Bounds on the spin states of a dimer of σ-bonded four-orbital ions with 13 electrons

The cluster has eight orbitals and 13 electrons, with model parameters in eV:
- ions A and B: orbitals σ, a, b and c at ε = 0, with σ raised by 0.3; U = 4, J = 0.8
Each atom has Σ εᵢnᵢ + U Σ nᵢ↑nᵢ↓, plus Kanamori's (U − 5J/2)nᵢnⱼ − 2J Sᵢ·Sⱼ + J(c†ᵢ↑c†ᵢ↓cⱼ↓cⱼ↑ + h.c.) for each pair of its orbitals. The hopping −t Σσ (c†ᵢσ cⱼσ + h.c.) has t = 0.2 for A(σ)–B(σ).

E(S) is this finite model's lowest energy with total spin S, measured from 82.2 eV, the rounded minimum without hopping. Which spin is lowest, and how much of the Hilbert space does a proof need?

Bounds are rounded outwards (lower ones down, upper ones up, after a tiny safety margin that can shift even round values). Unless stated otherwise, differences and percentages come from the printed numbers, and those marked ≤ are rounded up.

Write n(s) for an atom with n electrons and spin s. The atomic multiplets used below are
- A and B: 5(1/2) at 23.370, 23.8 and 26.030; 6(1) at 33.9; 6(0) at 35.331, 35.5, 35.8 and 38.869; 7(1/2) at 48.3 and 48.6; 8(0) at 64.6

Sort the states of spin S into classes by the multiplet on each atom, merging classes that differ by a symmetry of the bond pattern. If a state's parts have lengths xₖ, then ⟨H⟩ ≥ Σ fₖxₖ² − 2Σ τₖₗxₖxₗ, where fₖ is class k's atomic energy and τₖₗ, for l < k, is the norm of the hopping between two classes. So this comparison matrix's lowest eigenvalue bounds E(S) from below. H also conserves the parity of the electron count in each of {A(σ), B(σ)}, A(a), A(b), A(c), B(a), B(b) and B(c), so each parity sector can have its own matrix, and E(S) is at least the least of their bounds. Numerically a lowest state lies in (even, odd, even, even, even, even, even) for S = 1/2 and (even, even, even, even, even, even, odd) for S = 3/2. There the matrix has eight classes for S = 1/2 and one class for S = 3/2.

class | A B | f | τ to earlier rows, S = 1/2 | τ to earlier rows, S = 3/2 | x² at the bound, S = 1/2 | true weight
1 | 7(1/2) 6(1) | 0 | – | – | 0.982 | 0.982
2 | 7(1/2) 6(0) | 1.6 | – | no such state | 0.0002 | 0.0002
3 | 7(1/2) 6(0) | 1.731 | 0.221 to 1, 0.127 to 2 | no such state | 0.016 | 0.016
4 | 7(1/2) 6(0) | 2.2 | – | no such state | <10⁻⁵ | <10⁻⁵
5 | 7(1/2) 6(0) | 5.269 | 0.107 to 1, 0.0615 to 2 | no such state | 0.0004 | 0.0004
6 | 8(0) 5(1/2) | 5.77 | 0.214 to 1, 0.124 to 2 | no such state | 0.001 | 0.001
7 | 8(0) 5(1/2) | 6.2 | – | no such state | <10⁻⁵ | <10⁻⁵
8 | 8(0) 5(1/2) | 8.43 | 0.119 to 1, 0.0688 to 2 | no such state | 0.0002 | 0.0002

With their entries unrounded, the matrices' lowest eigenvalues are at least −0.0395 and −0.0001. Next, keep all states below a cut in f. Alone they give an upper bound. Keeping their coupling to the rest, whose own block is replaced by floors from its comparison matrix, gives a lower bound. For S = 1/2 the cuts keep 48, 120 and 150 of 168 states. The last row is a verified diagonalization, and the others took 0.1 s in all.

method | E(1/2) | E(3/2)
classes by charge alone | ≥ −0.044 | ≥ −0.012
classes by multiplet | ≥ −0.040 | ≥ −0.001
classes by multiplet and parity | ≥ −0.040 | ≥ −0.001
cut at 1 eV | [−0.040, 0.001] | [−0.001, 0.001]
cut at 3 eV | [−0.040, −0.027] | [−0.001, 0.001]
cut at 6 eV | [−0.040, −0.037] | [−0.001, 0.001]
all states | [−0.0395, −0.0394] | [−0.0001, 0.0001]

For S = 1/2 the multiplet bound in the sector shown is tight to 10⁻⁶ eV before rounding. The ground state is a doublet, and the quartet is 39.3 to 39.6 meV higher. Given its upper bound, the rows down to classes by charge alone already exclude the other spin shown.

With every hopping scaled, the bound by multiplet and parity and a numerical eigenvector give these brackets.

factor | E(1/2) | E(3/2) | width/|E(1/2)|
0.25 | [−0.00250, −0.00249] | [−0.00001, 0.00001] | –
0.5 | [−0.00995, −0.00994] | [−0.00001, 0.00001] | ≤0.11%
1.5 | [−0.08780, −0.08779] | [−0.00001, 0.00001] | ≤0.02%
2 | [−0.15355, −0.15354] | [−0.10001, −0.09999] | ≤0.01%